The scattering parameter of the Woods–Saxon potential of radius 6 in two dimensions, |m| = 1, bounded by its Born series

In the continuum in two dimensions, H = −∇² + g v(r) (ħ = 1, mass ½), with v(r) = 1/(1 + e^(r − 6)). At zero energy and |m| = 1 the radial function R approaches r − a/r. How tightly do N Born terms confine a at g = −0.127 and g = 0.25, and what changes with |m| = 2?

Bounds are rounded outwards (lower ones down, upper ones up), as is the limit on the eigenvalues x, but coefficients in formulas go to the nearest. Percentages, except shares of μ, come from the printed numbers.

In the Born series a = m₀g − m₁g² + m₂g³ − …, each order inserts v and the zero-energy Green function min(r, s)/(2 max(r, s)) once more. Piecewise Taylor polynomials enclose these nested integrals in 0.6 s:

m₀ = ∫ r³ v dr/2 ≈ 256.5012
m₁ ≈ 1427.586, m₂ ≈ 8796.511, m₃ ≈ 55037.09, m₄ ≈ 345366.6, m₅ ≈ 2168565, m₆ ≈ 1.361827×10⁷

These are moments of a positive measure μ on the eigenvalues x of the Birman–Schwinger kernel K = √v (−∇²)⁻¹ √v, and a = ∫ g dμ/(1 + gx). Here Tr K ≈ 9.8212 and Tr K² ≈ 41.935, which exceeds each x², so 0 < x < 1/0.154. For g > −0.154, Jensen's inequality for dμ shows that 256.501g/(1 + 5.56561g) is below a for repulsion and above it for attraction. For x dμ it gives a ≤ 256.501g − 1427.59g²/(1 + 6.16181g). For (1 − 0.154x)dμ, whose mean is (m₁ − 0.154m₂)/(m₀ − 0.154m₁) ≈ 1.98955, it gives a ≥ 52.8439g/(1 + 1.98955g) + 203.657g/(1 + 500g/77). With m₀m₂ − m₁² ≈ 218320, m₀m₃ − m₁m₂ ≈ 1559300 and m₁m₃ − m₂² ≈ 1191600, the two-point Gauss rule sharpens the first formula to (256.501g + 404.466g²)/(1 + 7.14247g + 5.45797g²). Decimals are shown rounded, while these formulas, the Born sums and the bounds use unrounded ones. The tables use such rules for N moments, fixing nodes at the ends of the range as needed (Radau, Lobatto), and gaps are relative to a as found by direct integration.

At g = −0.127 the sector has no bound state, since 0.127 < 0.154:
N | Born sum | lower | upper | gap
1 | −32.58 | −186 | −32 | 107%
2 | −55.60 | −164 | −111 | 37%
3 | −73.62 | −157 | −138.4 | 13%
4 | −87.94 | −151.4 | −143.98 | 5.1%
5 | −99.35 | −145.4 | −144.277 | 0.78%
6 | −108.4 | −144.370 | −144.29485 | 0.052%
7 | −115.7 | −144.2975 | −144.295315 | 0.0015%
Direct integration (uncertified) gives −144.295330, so the four-term sum misses by 39% and the Gauss rule by 0.22%.

At g = 0.25 the series diverges, its radius being below m₀/m₁ ≈ 0.1797:
N | Born sum | lower | upper | gap
1 | 64.13 | 24.4 | 64.2 | 139%
2 | −25.10 | 26.8 | 30.2 | 12%
3 | 112.3 | 28.23 | 29.01 | 2.7%
4 | −102.6 | 28.593 | 28.78 | 0.65%
5 | 234.6 | 28.604 | 28.6195 | 0.054%
6 | −294.8 | 28.617111 | 28.6185 | 0.0049%
Direct integration (uncertified) gives 28.617204, so the upper bound has 87% of the slack at N = 4.

With |m| = 2, R approaches r² − a/r²:
m₀ = ∫ r⁵ v dr/4 ≈ 5690.647
m₁ ≈ 8899.295, m₂ ≈ 19005.02, m₃ ≈ 43235.58
Now Tr K ≈ 4.9106 and Tr K² ≈ 6.4461, so 0 < x < 1/0.39. For g > −0.39, 3005.17g/(1 + 0.669995g) + 2685.48g/(1 + 100g/39) ≤ a ≤ 5690.65g − 8899.30g²/(1 + 2.13556g). At g = −0.127 that is −922.9 ≤ a ≤ −919.6, around the integrated −921.124, a gap of 0.36% instead of 13%. The Gauss rule (5690.65g + 6216.41g²)/(1 + 2.65624g + 0.814250g²) gives a ≤ −921.065. Numerically, the largest x is 1/0.4282 instead of 1/0.1592, and its share of μ 59% instead of 87%.